Josephson array at offset charge 1/2 on the tetragonal lattice: moment bootstrap

On the infinite tetragonal lattice (square layers directly above one another), each site has a phase θ and an integer charge n = −i∂/∂θ. A site has 4 in-plane bonds and 2 interlayer bonds. With ν = n − 1/2 and θ_ij = θ_i − θ_j,
H = ½ Σ ν_i² − 0.1 Σ_in-plane cos θ_ij − 0.025 Σ_interlayer cos θ_ij.
Bound the ground-state energy per site, e.

Bounds and proved ranges are rounded outwards (lower ends down, upper ends up). Gaps come from the rounded bounds.

A first lower bound is an uncertainty relation. Let C + iS = 0.1 Σ_in-plane exp i(θ − θ_j) + 0.025 Σ_interlayer exp i(θ − θ_j) around a site, so that C² + S² ≤ 0.2025. For A = ν − i(3/4)S, A†A ≥ 0 reads ν² ≥ ¾C − (9/16)S². A site's energy is at least ½ν² − ½C ≥ (9/32)C² − (1/8)C − 729/12800, so e ≥ −0.071. Using instead ν² ≥ 1/4 and C ≤ 0.45 gives −0.1.

Trial states give the upper bounds 0.0552 from a mean-field product with ⟨n⟩ = 0.50 and |⟨exp iθ⟩| = 0.61; 0.0528 from a product of clusters of 4 sites.

The bootstrap works with the moments of a large periodic lattice's ground state, which stays a ground state when averaged over the space group, complex conjugation, the global phase and (θ, ν) → (−θ, −ν). Let 1 be a neighbour of site 0 across an in-plane bond and 2 be a neighbour across an interlayer bond, with a prime for another such neighbour, and average over the choices. Products are Weyl-ordered. Then
e = ½⟨ν²⟩ − 0.2⟨cos(θ₀ − θ₁)⟩ − 0.025⟨cos(θ₀ − θ₂)⟩.
Minimizing this under constraints that the ground state obeys gives a lower bound. For any operators O, the matrix ⟨O†O′⟩ is positive (positivity), and ⟨[H, O]⟩ = 0 (stationarity). As no O can lower the energy, the matrix G(O, O′) = ½⟨O†[H, O′] + O′†[H, O]⟩ is positive too (stability). For example,
⟨[H, ν₀ exp i(θ₀ − θ₁)]⟩ = −0.05 − 0.15⟨cos(θ₁ − θ₁′)⟩ − 0.025⟨cos(θ₁ − θ₂)⟩ − ⟨ν₀ν₁ cos(θ₀ − θ₁)⟩ + ⟨ν₀² cos(θ₀ − θ₁)⟩ + 0.05⟨cos(2θ₀ − 2θ₁)⟩ + 0.15⟨cos(2θ₀ − θ₁ − θ₁′)⟩ + 0.025⟨cos(2θ₀ − θ₁ − θ₂)⟩ = 0
⟨[H, ν₀ exp i(θ₀ − θ₂)]⟩ = −0.0125 − 0.2⟨cos(θ₁ − θ₂)⟩ − 0.0125⟨cos(θ₂ − θ₂′)⟩ − ⟨ν₀ν₂ cos(θ₀ − θ₂)⟩ + ⟨ν₀² cos(θ₀ − θ₂)⟩ + 0.0125⟨cos(2θ₀ − 2θ₂)⟩ + 0.2⟨cos(2θ₀ − θ₁ − θ₂)⟩ + 0.0125⟨cos(2θ₀ − θ₂ − θ₂′)⟩ = 0
G(ν, ν) = 0.2⟨cos(θ₀ − θ₁)⟩ + 0.025⟨cos(θ₀ − θ₂)⟩
G(exp(iθ), exp(iθ)) = 1/2
G(ν exp(iθ), ν exp(iθ)) = 1/8 + (3/2)⟨ν²⟩ + 0.2⟨cos(θ₀ − θ₁)⟩ + 0.025⟨cos(θ₀ − θ₂)⟩
G(exp(iθ), ν exp(iθ)) = 1/4 + ⟨ν²⟩

The first rung is positivity for the operators 1, ν₀, and ν_j and exp ±iθ_0j for the 6 neighbours j of site 0. Later rungs add stationarity and stability, which grow with the moments in use, and these groups of operators (not counting any that the first rung has):
phases (25 operators): exp iθ within two steps
far (78 operators): ν and exp iθ_ij on bonds with an end within one step
two-step (66 operators): exp iθ_ik for two-step paths ijk that contain site 0
doubles (102 operators): exp 2iθ_ij on bonds at site 0, and exp ±i(θ_ji + θ_jk) for paths ijk that contain site 0
kicks (38 operators): exp iθ_i times 1, ν_i, ν_j or exp iθ_ij on the same bonds
currents (24 operators): ν_i exp ±iθ_ij there
integers: ⟨O†N(N − 1)O′⟩ is positive for phase factors O, as N = n₀ or n₀ + n_j is a whole number
Each dual certificate is checked in interval arithmetic. Its residual is controlled by a priori bounds from ⟨ν²⟩ ≤ 0.71, which holds because e is at most the energy of n = 0.

Each row keeps the earlier constraints. Where there was a choice, the first column shows the gap that each candidate would leave, and the best was taken. Gaps to 0.0528 are relative to the best trial state's gain over the state n = 0, which is 1/8 − 0.0528 = 0.0722.
gap if added | added | moments | largest matrix | e ≥ | gap | seconds (other candidates excluded)
– | first rung | 19 | 20 | −0.0500 | 142% | 0.01
phases 142%, far 138%, two-step 119%, doubles 118%, kicks 102%, currents 102%, integers 90%, stationarity 142%, stability 142% | integers | 106 | 20 | −0.0123 | 90% | 0.02
phases 90%, far 85%, two-step 74%, doubles 67%, kicks 38%, currents 37%, stationarity 89%, stability 90% | currents | 119 | 44 | 0.0261 | 37% | 0.04
phases 31%, far 29%, two-step 21%, doubles 32%, kicks 31%, stationarity 37%, stability 36% | two-step | 540 | 110 | 0.0373 | 21% | 0.5
phases 21%, far 21%, doubles 21%, kicks 21%, stationarity 21%, stability 21% | far | 740 | 188 | 0.0377 | 21% | 2
phases 21%, doubles 20%, kicks 21%, stationarity 20%, stability 21% | doubles | 1341 | 290 | 0.0383 | 20% | 7
phases 20%, kicks 20%, stationarity 19%, stability 19% | stationarity | 1341 | 290 | 0.0389 | 19% | 7
phases 19%, kicks 19%, stability 19% | stability | 1821 | 290 | 0.0391 | 19% | 24
phases 19%, kicks 19% | phases | 1821 | 290 | 0.0391 | 19% | 24
– | kicks | 1853 | 290 | 0.0391 | 19% | 19
The last rung has 113 stationarity equations. Its gap is 92% without integers, 23% without currents, 21% without two-step, 21% without far, 20% without doubles and still 19% without any one of stationarity, stability, kicks or phases.

Some optimal moments of the first and last rungs follow. They are uncertified, and quantities at an optimum use their unrounded values. Extremizing a moment on the last rung, with the energy held below the best trial state's, proves a range for it. A dash marks a first-rung moment that isn't in e, or a range that wasn't calculated.
moment | first rung | last rung | proved range
⟨ν²⟩ | 0.074 | 0.273 | 0.256 to 0.317
⟨cos(θ₀ − θ₁)⟩ | 0.39 | 0.44 | 0.33 to 0.48
⟨cos(θ₀ − θ₂)⟩ | 0.36 | 0.39 | −0.21 to 0.47
⟨ν₀ν₁⟩ | – | −0.041 | –
⟨cos(2θ₀ − 2θ₁)⟩ | – | 0.015 | –
At the last optimum, G(exp(iθ), ν exp(iθ))² ≤ G(exp(iθ), exp(iθ)) G(ν exp(iθ), ν exp(iθ)) reads 0.523² ≤ 0.500 × 0.631. In all, 0.0391 ≤ e ≤ 0.0528.

With integers, currents, two-step, far and doubles added, at other Josephson couplings:
factor | e ≥ | trial state's e | ⟨ν²⟩
1/4 | 0.1058 | 0.1097 | 0.249 to 0.267
1/2 | 0.0850 | 0.0925 | 0.249 to 0.292
2 | −0.072 | −0.045 | 0.25 to 0.49
4 | −0.334 | −0.289 | 0.30 to 0.77